Casimir bounds for a Heisenberg magnet in a field on an infinite decorated chain of three sites per cell

Site i has spin sᵢ and spin vector Sᵢ (ħ = 1). H is the sum of h over all shifts of the site numbers by multiples of 3. Enclose the ground-state energy per cell, e₀, for
  (a) h = S₁·S₃ + S₁·S₄ + S₂·S₃ + S₃·S₄ + S₃·S₅ − 3(S₁ᶻ + S₂ᶻ + S₃ᶻ), with spin 1/2 on sites 1 and 2; 5/2 on site 3
  (b) h = 2S₁·S₃ + 5S₁·S₄ + S₂·S₃ + 5S₃·S₄ + S₃·S₅ − 29(S₁ᶻ + S₂ᶻ + S₃ᶻ), with all spins 3/2

Bounds are rounded outwards (lower ones down, upper ones up). Percentages come from the rounded numbers as printed.

(a) Giving each term its own lowest eigenvalue, e₀ ≥ −73/4. Larger blocks can do better, and the addition of angular momenta solves some of them. Translates of a term count as the same term.

If the spins of two groups of sites add up to p ≥ q, the scalar product of their spin vectors is at least −q(p + 1). Two groups of sites whose spins add up to p and q have, at total spin S, a scalar product of at least [S(S+1) − p(p+1) − q(q+1)]/2. When a block's field μ equals one of its allowed values of S, S(S+1)/2 − μS is least there. Allowing single bonds to take shares of the field, write h as the sum of the left sides in
  −S₂ᶻ ≥ −1/2
  S₄·S₁ − (S₁ + S₄)ᶻ ≥ (2 − 2·(3/4))/2 − 1 = −3/4
  S₄·S₃ ≥ −(1/2)·(7/2) = −7/4
  (2/3)S₁·S₃ ≥ −(2/3)·(1/2)·(7/2) = −7/6
  (1/3)[S₁·S₃ − 3(S₁ + S₃)ᶻ] ≥ (1/3)[(12 − 3/4 − 35/4)/2 − 9] = −31/12
  (1/3)S₅·S₃ ≥ −(1/3)·(1/2)·(7/2) = −7/12
  (2/3)[S₅·S₃ − 3(S₃ + S₅)ᶻ] ≥ (2/3)[(12 − 3/4 − 35/4)/2 − 9] = −31/6
  S₂·S₃ ≥ −7/4
The shared terms add up: −1 − (2/3)·3 = −3 for S₂ᶻ; −1·2 − (1/3)·3 = −3 for S₁ᶻ; 2/3 + 1/3 = 1 for S₁·S₃; −(1/3)·3 − (2/3)·3 = −3 for S₃ᶻ; 1/3 + 2/3 = 1 for S₃·S₅. So e₀ ≥ −57/4 = −14.25.

Allowing stars (a site with some of its neighbours), write h as the sum of the left sides in
  (1/10)S₄·(S₁ + S₇) ≥ −(1/10)·(1/2)·2 = −1/10
  (2/5)S₄·(S₁ + S₃ + S₆ + S₇) ≥ −(2/5)·(1/2)·7 = −7/5
  (2/5)S₅·(S₃ + S₆) ≥ −(2/5)·(1/2)·6 = −6/5
  (3/5)[S₃·(S₁ + S₄) − (5/2)(S₁ + S₃ + S₄)ᶻ] ≥ (3/5)[(35/4 − 35/4 − 2)/2 − 25/4] = −87/20
  (3/5)[S₃·(S₂ + S₅) − (5/2)(S₂ + S₃ + S₅)ᶻ] ≥ −87/20
Here (1/10)·2 + (2/5)·2 = 1 for S₁·S₄; 2/5 + 3/5 = 1 for S₃·S₄, S₁·S₃, S₃·S₅, S₂·S₃; −(3/5)·(5/2) − (3/5)·(5/2) = −3 for S₃ᶻ; −(3/5)·5 = −3 for S₁ᶻ, S₂ᶻ. So e₀ ≥ −57/5 = −11.4.

Over all pairs of a group with total spin S, Σ Sᵢ·Sⱼ = [S(S+1) − Σ sᵢ(sᵢ+1)]/2. Allowing fully connected groups, write h as the sum of the left sides in
  (1/5)S₄·(S₃ + S₆) ≥ −(1/5)·(1/2)·6 = −3/5
  (1/5)S₄·(S₁ + S₃ + S₆ + S₇) ≥ −(1/5)·(1/2)·7 = −7/10
  (2/5)S₅·(S₃ + S₆) ≥ −6/5
  (3/5)[S₃·(S₂ + S₅) − (5/2)(S₂ + S₃ + S₅)ᶻ] ≥ −87/20
  (3/5)[S₁·S₃ + S₁·S₄ + S₃·S₄ − (5/2)(S₁ + S₃ + S₄)ᶻ] ≥ (3/5)[(35/4 − 2·(3/4) − 35/4)/2 − 25/4] = −21/5
Here 1/5 + 1/5 + 3/5 = 1 for S₃·S₄, S₁·S₃; (1/5)·2 + 3/5 = 1 for S₁·S₄; 2/5 + 3/5 = 1 for S₃·S₅, S₂·S₃; −(3/5)·(5/2) − (3/5)·(5/2) = −3 for S₃ᶻ; −(3/5)·5 = −3 for S₂ᶻ, S₁ᶻ. So e₀ ≥ −11.05. Allowing bipartite blocks (two groups with every bond between them) gains nothing.

For an upper bound, take the state, repeated every six sites, with
  S₆ + S₉ (spin 5) and S₇ + S₈ + S₁₁ (spin 3/2) coupled to spin 7/2 up, with scalar product −9 and ⟨S₆ᶻ⟩ = ⟨S₉ᶻ⟩ = 7/3, ⟨S₇ᶻ⟩ = ⟨S₈ᶻ⟩ = ⟨S₁₁ᶻ⟩ = −7/18
  S₄ᶻ = −1/2
In a group of sites at its largest spin p, Sᵢ acts as sᵢ/p times the group's spin, and an inner bond gives sᵢsⱼ. The moments follow from a rule: if spins p and q are coupled to total spin S with Sᶻ = S, the first has the mean z component [S(S+1) + p(p+1) − q(q+1)]/(2S + 2). A bond between separate factors of the state gives ⟨Sᵢᶻ⟩⟨Sⱼᶻ⟩. Two cells give e₀ ≤ [−3/2 + (−7/18)·(−1/2) − 3/2 + (7/3)·(−1/2) − 3/2 + (−1/2)·(7/3) + (−1/2)·(−7/18) + (−7/18)·(7/3) − 3/2 − 3/2 − 3·3]/2 = −1045/108 ≤ −9.6759.

Hence −11.05 ≤ e₀ ≤ −9.6759, a gap of 14% of the trial energy's depth below the spectrum's mean (at 0).

(b) Term by term, e₀ ≥ −183.

Allowing single bonds to take shares of the field, write h as the sum of the left sides in
  (4/3)(−S₃·S₅) ≥ −3
  19(−S₂ᶻ) ≥ −57/2
  5[S₄·S₁ − (S₁ + S₄)ᶻ] ≥ 5[(2 − 2·(15/4))/2 − 1] = −75/4
  2[S₄·S₃ − 2(S₃ + S₄)ᶻ] ≥ 2[(6 − 2·(15/4))/2 − 4] = −19/2
  3[S₄·S₃ − 3(S₃ + S₄)ᶻ] ≥ 3[(12 − 2·(15/4))/2 − 9] = −81/4
  2[S₁·S₃ − 3(S₁ + S₃)ᶻ] ≥ 2[(12 − 2·(15/4))/2 − 9] = −27/2
  (7/3)[S₅·S₃ − 3(S₃ + S₅)ᶻ] ≥ (7/3)[(12 − 2·(15/4))/2 − 9] = −63/4
  S₂·S₃ − 3(S₂ + S₃)ᶻ ≥ (12 − 2·(15/4))/2 − 9 = −27/4
Here −4/3 + 7/3 = 1 for S₃·S₅; −19 − (7/3)·3 − 1·3 = −29 for S₂ᶻ; −5·2 − 2·2 − 3·3 − 2·3 = −29 for S₁ᶻ; 2 + 3 = 5 for S₃·S₄; −2·2 − 3·3 − 2·3 − (7/3)·3 − 1·3 = −29 for S₃ᶻ. So e₀ ≥ −116.

Allowing stars, write h as the sum of the left sides in
  (2/3)(−S₂·S₃) ≥ −3/2
  (2/3)(−S₃·S₅) ≥ −3/2
  14(−S₂ᶻ) ≥ −21
  (1/2)[S₄·S₁ − (S₁ + S₄)ᶻ] ≥ (1/2)[(2 − 2·(15/4))/2 − 1] = −15/8
  (3/2)[S₄·S₁ − 2(S₁ + S₄)ᶻ] ≥ (3/2)[(6 − 2·(15/4))/2 − 4] = −57/8
  3[S₄·(S₁ + S₃) − (5/2)(S₁ + S₃ + S₄)ᶻ] ≥ 3[(35/4 − 15/4 − 12)/2 − 25/4] = −117/4
  2[S₄·(S₃ + S₆) − (7/2)(S₃ + S₄ + S₆)ᶻ] ≥ 2[(63/4 − 15/4 − 12)/2 − 49/4] = −49/2
  (5/3)[S₃·(S₂ + S₅) − (9/2)(S₂ + S₃ + S₅)ᶻ] ≥ (5/3)[(99/4 − 15/4 − 12)/2 − 81/4] = −105/4
Here −2/3 + 5/3 = 1 for S₂·S₃, S₃·S₅; −14 − (5/3)·9 = −29 for S₂ᶻ; 1/2 + 3/2 + 3 = 5 for S₁·S₄; −(1/2)·2 − (3/2)·4 − 3·5 − 2·(7/2) = −29 for S₁ᶻ; 3 + 2 = 5 for S₃·S₄; −3·(5/2) − 2·7 − (5/3)·(9/2) = −29 for S₃ᶻ. So e₀ ≥ −113.

Allowing fully connected groups, write h as the sum of the left sides in
  (20/9)(−S₂·S₃) ≥ −5
  (20/9)(−S₃·S₅) ≥ −5
  3[S₄·(S₁ + S₃) − (5/2)(S₁ + S₃ + S₄)ᶻ] ≥ −117/4
  (29/9)[S₃·(S₂ + S₅) − (9/2)(S₂ + S₃ + S₅)ᶻ] ≥ (29/9)[(99/4 − 15/4 − 12)/2 − 81/4] = −203/4
  2[S₁·S₃ + S₁·S₄ + S₃·S₄ − (7/2)(S₁ + S₃ + S₄)ᶻ] ≥ 2[(63/4 − 3·(15/4))/2 − 49/4] = −20
Here −20/9 + 29/9 = 1 for S₂·S₃, S₃·S₅; 3 + 2 = 5 for S₁·S₄, S₃·S₄; −3·5 − 2·7 = −29 for S₁ᶻ; −3·(5/2) − (29/9)·(9/2) − 2·(7/2) = −29 for S₃ᶻ; −(29/9)·9 = −29 for S₂ᶻ. So e₀ ≥ −110. Allowing bipartite blocks gains nothing.

For an upper bound, take the state, repeated every six sites, with
  S₆ + S₁₀ (spin 3) and S₇ coupled to spin 7/2 up, with scalar product 0 and ⟨S₆ᶻ⟩ = ⟨S₁₀ᶻ⟩ = 4/3, ⟨S₇ᶻ⟩ = 5/6
  S₂ᶻ = S₃ᶻ = S₅ᶻ = 3/2
Two cells give e₀ ≤ [2·(5/6)·(3/2) + (3/2)·(3/2) + 5·(3/2)·(4/3) + (3/2)·(3/2) + 2·(4/3)·(4/3) + 5·(4/3)·(5/6) + (3/2)·(4/3) + (4/3)·(3/2) − 29·8]/2 = −1817/18 ≤ −100.9444.

Hence −110 ≤ e₀ ≤ −100.9444, a gap of 9.0% of the trial energy's depth below the spectrum's mean (at 0).